Hydrogen in a hard sphere with an electric field

In atomic units and without spin, H = ½p² − 1/r + z in the continuum ball r < 2, with ψ = 0 at its wall. Enclose E, the lowest level with L_z = 0. Levels are counted within that sector.

Bounds are rounded outwards (lower ones and floors down, upper ones up). Gaps come from the printed numbers.

Split off U = z, which is at least −2 in the ball. The rest separates, and local energies bound its first levels:
level | orbital | at least | with U = −2
1 | 1s | −0.126 | −2.126
2 | 2p | 1.576 | −0.424
3 | 3d | 3.327 | 1.327
4 | 2s | 3.327 | 1.327
5 | 4f | 5.342 | 3.342

Try f = (2 − r)Y(0, 0), where Y(ℓ, m) are normalized spherical harmonics with Condon–Shortley signs.
  zY(0, 0) = r[(√3/3)Y(1, 0)], and ⟨r⟩ = 1.
With ⟨½p²⟩ = 5/4 and ⟨1/r⟩ = 5/4, E ≤ 1.25 − 1.25 ≤ 0.000, and the variance is 1.006. Temple's bound E ≥ ⟨H⟩ − variance/(ρ − ⟨H⟩) needs a floor ρ under level 2 but above ⟨H⟩, and −0.424 is too low.

To raise it, replace U by sU − 2(1 − s), so that every level rises with s. A floor ρ for one level then stays valid at larger s. There, each negative root of (H − ρ)v = μ(H − ρ)²v in a basis gives a floor ρ + 1/μ for one of the levels below (Lehmann). With 105 polynomials, and each s chosen beforehand from their Ritz values:
s | floor used | new floors, from level 1 | seconds, given the matrices
0.9 | 3.342 for level 5 | −0.463, 1.269, 3.040, 3.187 | 0.005
1 | 3.040 for level 3 | −0.295, 1.446 | 0.004
With ρ = 1.446 as the floor for level 2, the single function f gives E ≥ 0.0000 − 1.006/1.446 ≥ −0.70. Three orthogonal functions, each normalized, do better:
function | row of H | row of H² | coefficient
(2 − r)Y(0, 0) | 0, 0.661, 0.617 | 1.006, 3.559, 1.350 | 15
(2 − r)(r − 1)Y(0, 0) | 0.661, 3.500, 0.408 | 3.559, 20.569, 3.164 | −2
r(2 − r)Y(1, 0) | 0.617, 0.408, 1.750 | 1.350, 3.164, 6.250 | −1
That mixture has ⟨H⟩ ≈ −40.788/230 ≈ −0.177, ⟨H²⟩ ≈ 73.492/230 ≈ 0.320 and variance 0.289, so −0.36 ≤ E ≤ −0.17.

Lehmann's lower bound is Temple's for the best mixture. Here it and Ritz's upper bound use polynomials in r, x, y and z that vanish at the wall, and Δ ≈ 1.74 is the distance to level 2.
degree | functions | Lehmann from 1.446 | Ritz | gap/Δ | seconds, given the matrices
1 | 1 | −0.70 | 0.01 | 0.41 | 0.003
2 | 3 | −0.346 | −0.266 | 0.046 | 0.003
3 | 6 | −0.2958 | −0.2929 | 0.0017 | 0.003
4 | 10 | −0.29503 | −0.29484 | 1.1e-4 | 0.003
5 | 15 | −0.294924 | −0.294900 | 1.4e-5 | 0.003
7 | 28 | −0.294903413 | −0.294903390 | 1.3e-8 | 0.004
The first floor, −0.424, is below E itself.

The best function has ⟨z⟩ ≈ −0.337 (f has 0), and its largest weights are 0.9074 on Y(0, 0), 0.0898 on Y(1, 0), 0.0027 on Y(2, 0), 3.9e-5 on Y(3, 0) and 3.1e-7 on Y(4, 0) (uncertified).

Scaling the applied field:
factor | steps in s | level 2's floor before | after | lower | upper
0.1 | 1 | 1.376 | 1.574 | −0.12672 | −0.12671
0.3 | 1 | 0.976 | 1.563 | −0.14041 | −0.14040
0.7 | 1 | 0.176 | 1.509 | −0.20862 | −0.20861
1 | 2 | −0.424 | 1.446 | −0.29491 | −0.29490
1.3 | 2 | −1.024 | 1.367 | −0.41029 | −0.41028